Deep tunnelling of CD₃ in 2-fluoro-5-methylthiophene

The CD₃ group of 2-fluoro-5-methylthiophene (SMILES Cc1ccc(F)s1) turns about its C–C bond. In cm⁻¹, on 2π-periodic functions,

H = −2.81 d²/dφ² + V, V = 251(1 − cos 3φ)/2 − 15(1 − cos 6φ)/2.

V was fitted to MP2/def2-TZVP energies along a relaxed scan, and F = 2.81 comes from the reduced moment of inertia; the rounded numbers define H.

The ground state, of energy E₀, has period 2π/3. The lowest level whose state gains a phase exp(2πi/3) over that angle lies higher by δ. Bound δ without subtracting two energies. All claims are about this model, not about experiment.

Bounds on E₀, δ and the integrals M and R are rounded outwards (lower ones down, upper ones up), but the tabulated q± and ψ± to the nearest. Ratios, percentages and bounds on δ come from the printed numbers.

Put θ = 3φ, let ψ be the ground state, and write M = ∫ψ² dθ and R = ∫ψ⁻² dθ over one period. Write the other state as fψ, with f(θ + 2π) = exp(2πi/3)f(θ). Then δ = min 25.29∫ψ²|f′|²/∫ψ²|f|². Over any period f changes by √3|f|, so by Cauchy–Schwarz 3|f|² ≤ R∫ψ²|f′|², and δ ≥ 75.87/(MR). Since 4·15 < 251, V rises all the way from θ = 0 to π, and ψ falls. Now try f = 1 + (exp(2πi/3) − 1)t, with t(θ) = R⁻¹∫₀^θ ψ⁻². It has |f|² = 1 − 3t(1 − t), and ψ²t ≤ θ/R up to π, so ∫ψ²|f|² ≥ M − 3π²/R and δ ≤ 75.87/(MR − 3π²).

A rough E₀ is enough. With c = cos θ, exp(1.3c) has local energy 67.7599 − 92.623c + 57.7401c² ≥ 30.6, which is Barta's lower bound. The state cos^4(θ/2) has ⟨c⟩ = 4/5 and energy 25.29·4²/28 + 251/10 − 15·9/(5·6) ≈ 14.45 + 25.10 − 4.50. So 30.6 ≤ E₀ ≤ 35.1.

Start at the barrier top with ψ = 1, ψ′ = 0, and follow ψ″ = qψ, q = (V − E₀)/25.29, into the well. By Sturm's comparison a larger q makes ψ larger. On 6 steps of 30°, use q₊ = (max V − 30.6)/25.29 or q₋ = (min V − 35.1)/25.29, with values of ψ± at each step's end:

θ | V | q₋ | q₊ | ψ₋ | ψ₊
180° to 150° | 251.0 to 230.4 | 7.724 | 8.715 | 2.26 | 2.45
150° to 120° | 230.4 to 177.0 | 5.611 | 7.902 | 8.00 | 10.5
120° to 90° | 177.0 to 110.5 | 2.981 | 5.789 | 22.9 | 39.7
90° to 60° | 110.5 to 51.5 | 0.6485 | 3.159 | 47.4 | 117
60° to 30° | 51.5 to 13.1 | −0.8713 | 0.8264 | 68.6 | 248
30° to 0° | 13.1 to 0.0 | −1.388 | −0.6934 | held | 375

The first entries are cosh(2.779π/6) and cosh(2.952π/6). ψ₋ is held constant from the step on which it would turn down, since the true ψ keeps rising. Integrating exactly, M ≤ 2∫ψ₊² ≤ 149000 and R ≤ 2∫ψ₋⁻² ≤ 0.728, which already proves δ ≥ 0.000699 cm⁻¹. The table refines the steps, and its starred rows use 34.349 ≤ E₀ ≤ 34.35, from 9 plane waves and a Schur complement.

steps | M | R | δ | upper/lower | time
6 | [10200, 149000] | [0.679, 0.728] | [0.000699, 0.0111] | 16 | 1 ms
20 | [26600, 69000] | [0.682, 0.698] | [0.00157, 0.00419] | 2.7 | 2 ms
100 | [35800, 52200] | [0.6842, 0.6932] | [0.00209, 0.00311] | 1.49 | 8 ms
500 | [37900, 49300] | [0.6847, 0.6925] | [0.00222, 0.00293] | 1.32 | 40 ms
2500 | [38400, 48700] | [0.6848, 0.6924] | [0.00225, 0.00289] | 1.28 | 200 ms
2500* | [39930, 40170] | [0.691046, 0.691106] | [0.002732, 0.002753] | 1.0077 | 200 ms
20000* | [40035, 40067] | [0.6910712, 0.6910802] | [0.0027400, 0.0027452] | 1.0019 | 1.4 s

At 2500 steps the rough E₀ accounts for 97% of ln(upper/lower). In the end E₀ is known to 0.001 cm⁻¹ and δ to 5.2×10⁻⁶, or 0.19% of itself; subtraction would need both levels to 8 digits (uncertified, it gives 0.0027416). Half a tunnelling period of the CD₃ group in 2-fluoro-5-methylthiophene is about 6.1×10⁻⁹ s. Mathieu's deep-well formula 151.74·√(2/π)·s^(3/4)·exp(−4√s), with s = 251/25.29 ≈ 9.92487 and the term −15(1 − cos 6φ)/2 ignored, gives 0.00228, or 0.832 times the lower bound.

Gaps and ratios use the printed bounds unless stated. Intermediate decimals and uncertified values are each rounded from full precision. The final bounds are the row with 20000 steps, and the worked staircase is the first row.